Glauber dynamics of the Ising ferromagnet in a field on the triangular lattice with a site on every edge

Every site of the triangular lattice with a site on every edge (each corner site has 6 neighbours; each edge site has 2 neighbours) has a spin + or −. A configuration's weight has a factor 5/3 per bond with equal spins and 2 per +. At rate 1 each site is redrawn given the rest. Bound the generator's least nonzero decay rate Δ, for all large periodic systems whose sides are multiples of 6 cells.

All bounds and ranges are rounded outwards (lower limits down, upper ones up). The percentage width comes from the printed bounds.

Dobrushin's bound. A one-site difference between two coupled copies heals at rate 1. It spreads to a neighbour no faster than its influence, the total variation by which it changes that neighbour's law. So Δ ≥ 1 − Σ influence. Throughout, outside neighbours are treated as independent, even if shared or adjacent, which only adds cases. A site's law, as one neighbour (the partner) changes, with one row for each value of its odds:
other neighbours | odds +:− without the partner | P(+) if the partner is +, − | influence (decimals rounded up)
corner site:
+++++ | 6250:243 | 31250/31979, 1250/1331 | 0.0381
++++− | 250:27 | 1250/1331, 50/59 | 0.0917
+++−− | 10:3 | 50/59, 2/3 | 32/177
++−−− | 6:5 | 2/3, 18/43 | 32/129
+−−−− | 54:125 | 18/43, 162/787 | 0.2128
−−−−− | 486:3125 | 162/787, 1458/17083 | 0.1205
edge site:
+ | 10:3 | 50/59, 2/3 | 32/177
− | 6:5 | 2/3, 18/43 | 32/129
Here weighting corner and edge sites 19:11 multiplies each term by the neighbour's weight over the site's, and 1 − max((66/19)·32/129, (38/11)·32/129) gives Δ ≥ 113/817.

Pairs. Minus the generator is a sum H of projectors hₓ = 1 − (conditional average over site x), which commute unless adjacent, so H² ≥ H + Σ{h,h′} over bonds. Also {h,h′} ≥ −c(th + h′/t) for any t > 0, with c the two sites' maximal correlation given the rest. The largest distinct values:
their odds without each other | joint weights | c²
6:5, 6:5 | [[36,18], [18,25]] | 576²/(54·43·54·43) = 1024/16641
So the largest c equals the largest influence, and this gains nothing on Dobrushin.

The coefficient of h may depend on the other sites, which h leaves alone. An exact check shows {h,h′} + ah + a′h′ ≥ 0 with these a, listed by the site's odds without its partner, for partner +, −:
corner site: 6250:243 → 0.12, −0.04; 250:27 → 0.15, −0.02; 10:3 → 0.19, 0.03; 6:5 → 0.21, 0.08; 54:125 → 0.19, 0.12; 486:3125 → 0.11, 0.12
edge site: 10:3 → 0.35, 0.19; 6:5 → 0.51, 0.35
Over its bonds, a site's a add up, for example, to −0.04 + 5·0.15 = 0.71 amid +++++− (corner); −2·0.02 + 4·0.19 = 0.72 amid ++++−− (corner); 3·0.03 + 3·0.21 = 0.72 amid +++−−− (corner); 4·0.08 + 2·0.19 = 0.7 amid ++−−−− (corner); 2·0.35 = 0.7 amid ++ (edge); 0.19 + 0.51 = 0.7 amid +− (edge); 2·0.35 = 0.7 amid −− (edge). The largest possible sum is 0.72, so Δ ≥ 0.28.

Clusters. A semidefinite program shares the products in H² among the bonds and the connected sets of k sites, so that each set's Σb{h,h′} + Σah is ≥ 0 for every boundary. Then Δ ≥ 1 − Σa, summed over the sets that contain a site.
k | shapes | boundary cases | Δ ≥ (each a constant) | Δ ≥ (each a depends on the neighbours) | unknowns in the latter | seconds
2 | 1 | 12 | 0.140 | 0.308 | 16 | 0.02
3 | 2 | 48 | 0.210 | 0.362 | 54 | 0.08
4 | 2 | 88 | 0.220 | 0.380 | 84 | 0.5
5 | 4 | 259 | 0.237 | 0.400 | 158 | 11
Without the positive products of non-neighbours, k = 5 gives 0.325.

Upper bound. Δ ≤ ⟨H²⟩/⟨H⟩ for any test function. Take Σεₓuₓ, with u = 1, −1 on +, − and ε of one sign, of size 2:1 on corner and edge sites. With dₓ = hₓuₓ, the ratio is 1 + 2Σ_bonds Re(ε*ε′)⟨dd′⟩/Σ_sites |ε|²⟨d²⟩. Each average lies between its extremes over all boundary conditions of a surrounding patch:
patch | ⟨d²⟩ corner | ⟨d²⟩ edge | ⟨dd′⟩ | Δ ≤
8 sites (0.01 s) | 0.286 to 0.583 | 0.56 to 0.863 | −0.139 to −0.052 | 0.747
10 sites (0.02 s) | 0.289 to 0.568 | 0.566 to 0.799 | −0.129 to −0.053 | 0.728
14 sites (0.03 s) | 0.294 to 0.534 | 0.582 to 0.672 | −0.107 to −0.054 | 0.688
20 sites (0.6 s) | 0.3 to 0.457 | 0.584 to 0.656 | −0.0928 to −0.0563 | 0.645
Per cell, the last is 1 + (−24·0.0563)/(4·0.457 + 3·0.656). So 0.400 ≤ Δ ≤ 0.645, a width of 38% of the upper bound.